Barta's bound for the Heisenberg model on a 12-site fragment of the honeycomb lattice

For 12 spins 1/2, H = Σ Sᵢ·Sⱼ over 12 bonds: 1–2, 2–5, 3–4, 3–6, 5–6, 5–8, 6–9, 7–8, 8–11, 9–10, 9–12, 11–12. Bound the lowest energy E with total Sᶻ = 0, and the step from E to the lowest energy with Sᶻ = 1.

Bounds are rounded outwards (lower ones down, upper ones up) unless marked “about”. Errors and the step's range come from the printed bounds.

Rotating the sublattice {1,3,5,7,9,11} by π about z (Marshall) makes every exchange element −1/2, so E ≥ min Hψ/ψ for any ψ > 0 on the 924 configurations with 6 spins down. By Lieb–Mattis the ground state has spin (6 − 6)/2 = 0, so E is its energy. If a counts antiparallel bonds, ψ = 1 has Hψ/ψ = 3 − a. As a is at most 12 and averages 12×2×6×6/(12×11) = 72/11, −9 ≤ E ≤ −3.545.

Take ψ = tᵃ with t = 1.35. Exchanging an antiparallel bond's spins adds −½t^(the change in a) to the diagonal energy. The worst configuration at each a:
a | configurations | down spins of the worst | Hψ/ψ
12 | 2 | {1,3,5,7,9,11} | −3 − ½(2t⁻¹ + 3t⁻² + 4t⁻³ + 3t⁻⁴) ≥ −5.829
11 | 4 | {2,3,5,7,9,11} | −2.5 − ½(t + t⁻¹ + 5t⁻² + 3t⁻³ + t⁻⁴) ≥ −5.678
10 | 22 | {2,4,6,7,9,11} | −2 − ½(3 + 6t⁻¹ + t⁻²) ≥ −5.997
9 | 84 | {2,3,6,7,9,11} | −1.5 − ½(t² + t + 2 + 4t⁻¹ + t⁻²) ≥ −5.843
8 | 164 | {1,3,6,7,9,11} | −1 − ½(t⁴ + 2t + 2 + 2t⁻¹ + t⁻²) ≥ −6.026
7 | 184 | {2,3,5,8,10,11} | −0.5 − ½(4t² + t + 2t⁻¹) ≥ −5.561
6 | 206 | {2,4,5,8,10,11} | −½(t⁴ + 3t² + 2t) ≥ −5.745
5 | 160 | {2,4,5,7,8,10} | 0.5 − ½(t⁴ + t³ + t² + 2t) ≥ −4.653
4 | 78 | {5…10} | 1 − ½(4t³) ≥ −3.921
3 | 16 | {3…8} | 1.5 − ½(t⁴ + 2t³) ≥ −2.622
2 | 4 | {1…6} | 2 − ½(2t⁴) ≥ −1.322
So E ≥ −6.026. Raising t worsens the row a = 8, and lowering it a = 10. Numerically, those values of a hold 16% and 22% of the true state's weight.

For comparison, H is the sum of the stars of 1, 2 and 3 bonds around {1,3,5,7,9,11}, with the minima −(1 + 2)/4, −(2 + 2)/4 and −(3 + 2)/4, so E ≥ −2×0.75 − 2×1 − 2×1.25 = −6.

The eigenvector certifies −5.24131 ≤ E ≤ −5.24130. Barta's and Rayleigh's bounds, each optimized, with parameters counted after symmetry and errors relative to that upper end:
  tᵃ (1 parameter): −6.006 (15%) and −4.901 (6.5%)
  a factor per bond (7 parameters): −5.595 (6.7%) and −5.148 (1.8%)
  + pairs at distance 2 (15 parameters, 0.1 s): −5.529 (5.5%) and −5.183 (1.1%)
  + all pairs (30 parameters): −5.359 (2.2%) and −5.224 (0.33%)
Rayleigh's best t is about 1.629, and at its unrounded value Barta's bound is about −9.1.

With 5 spins down, such functions give [−5.093, −4.92]. So by them alone the singlet–triplet gap lies between −5.093 + 5.224 = 0.131 and −4.92 + 5.359 = 0.439. That sector's eigenvector certifies [−4.93043, −4.93042], and the two eigenvectors narrow the difference to [0.31087, 0.31089].